Ground-state energy of soft matter on a line with the Hertzian repulsion max(0, 1 − r/1.5)^(5/2)

Identical classical particles lie on a line at mean density 1, with the pair energy v(r) = max(0, 1 − r/1.5)^(5/2). They may coincide. Bound e₀, the infimum of the energy per particle e over all periodic configurations, with any cell and any number of particles in it.

Bounds are rounded outwards (lower ones down, upper ones up) after allowing for numerical error, which can move even a round value. Unless stated otherwise, gaps come from the printed bounds.

Poisson summation gives, for any smooth and rapidly falling radial h,
e = [ĥ(0) − h(0)]/2 + ½ Σ n (v − h)(r) + ½ Σ m ĥ(k),
where n is the mean number of partners at distance r, m ≥ 0 is the Bragg intensity at |k| > 0 (1 for each reciprocal vector of a lattice), and transforms use exp(−2πik·x). The first term is Cohn and Kumar's bound if h ≤ v and ĥ ≥ 0. Numerically v̂(0) = 0.8571, and v̂ stays above −10⁻⁵ up to k = 4.

The best trial crystal from a wider scan, and four of its rivals, with each pair on a site costing v(0) = 1. Both v and e use the unrounded r, and e covers all shells, with the tail bounded.
crystal | per site | first three r (n) on other sites | v(r) | e, at most
evenly spaced | 1 | 1 (2), 2 (2), 3 (2) | 0.0642, 0, 0 | 0.064150029910
evenly spaced | 2 | 2 (4), 4 (4), 6 (4) | 0, 0, 0 | 0.501
evenly spaced | 3 | 3 (6), 6 (6), 9 (6) | 0, 0, 0 | 1.001
evenly spaced | 4 | 4 (8), 8 (8), 12 (8) | 0, 0, 0 | 1.51
evenly spaced | 5 | 5 (10), 10 (10), 15 (10) | 0, 0, 0 | 2.01
Here v is convex, so Jensen's inequality for the j-th neighbours, whose mean distance is j, already proves even spacing optimal. What follows shows how well the Fourier method recovers that.

A certificate of degree 3. With x = 0.8πr² and y = πk²/0.8, the transform takes x, x², x³ times e⁻ˣ to 0.5 − y, 0.75 − 3y + y², 1.875 − 11.25y + 7.5y² − y³ times 0.8^(−1/2) e⁻ʸ. So
h = (0.4977 + 0.1298x + 0.03561x² − 0.01621x³) e⁻ˣ has
ĥ = 0.8^(−1/2) (0.55891375 − 0.0542675y − 0.085965y² + 0.01621y³) e⁻ʸ.
Interval arithmetic proves h ≤ v and ĥ ≥ 0. It's nearly tight at r = 0.97 (v = 0.07421, h = 0.07418), r = 1.25 (v = 0.01134, h = 0.01133) and k = 0.99 (ĥ = 1.9×10⁻⁵). With ĥ(0) = 0.62488 it gives e₀ ≥ 0.06359.

Higher degrees, verified in the same way, with the best of five widths. Gaps are relative to the upper bound. The shells (uncertified) are the first with a weight over 0.001 in the relaxed optimum, the cheapest n, m ≥ 0 that obey Poisson's formula to that degree. No configuration need have them.
degree | x/πr² | r (n) | k (m) | lower bound | gap | seconds (for that width)
3 | 0.8 | 0.97 (1.63), 1.255 (0.55) | 0.989 (1.93) | 0.063634 | 0.80% | 0.1
7 | 0.5 | 0.98 (1.76), 1.253 (0.33), 2.054 (2.09) | 0.989 (1.91) | 0.0640807 | 0.11% | 0.1
15 | 1.5 | 0.995 (1.91), 1.159 (0.1), 2.005 (2) | 0.998 (1.98), 1.418 (0.037) | 0.064149095 | 0.0015% | 0.3
27 | 1 | 1 (2), 2 (2), 3 (2) | 1 (2), 2 (2) | 0.064150029867 | 6.7×10⁻⁸% | 0.6
So 0.064150029867 ≤ e₀ ≤ 0.064150029910.

The gap, from unrounded values, shell by shell in the best trial state:
shell | n or m | share of gap
r = 1 | 2 | 15.0%
r = 2 | 2 | 14.3%
r = 3 | 2 | 12.6%
k = 1 | 2 | 14.8%
k = 2 | 2 | 13.2%
k = 3 | 2 | 12.7%
Farther shells supply 17.4%.

The last h also proves e₀ ≥ 0.3207500419407ρ − 0.2566000120737 at every density ρ.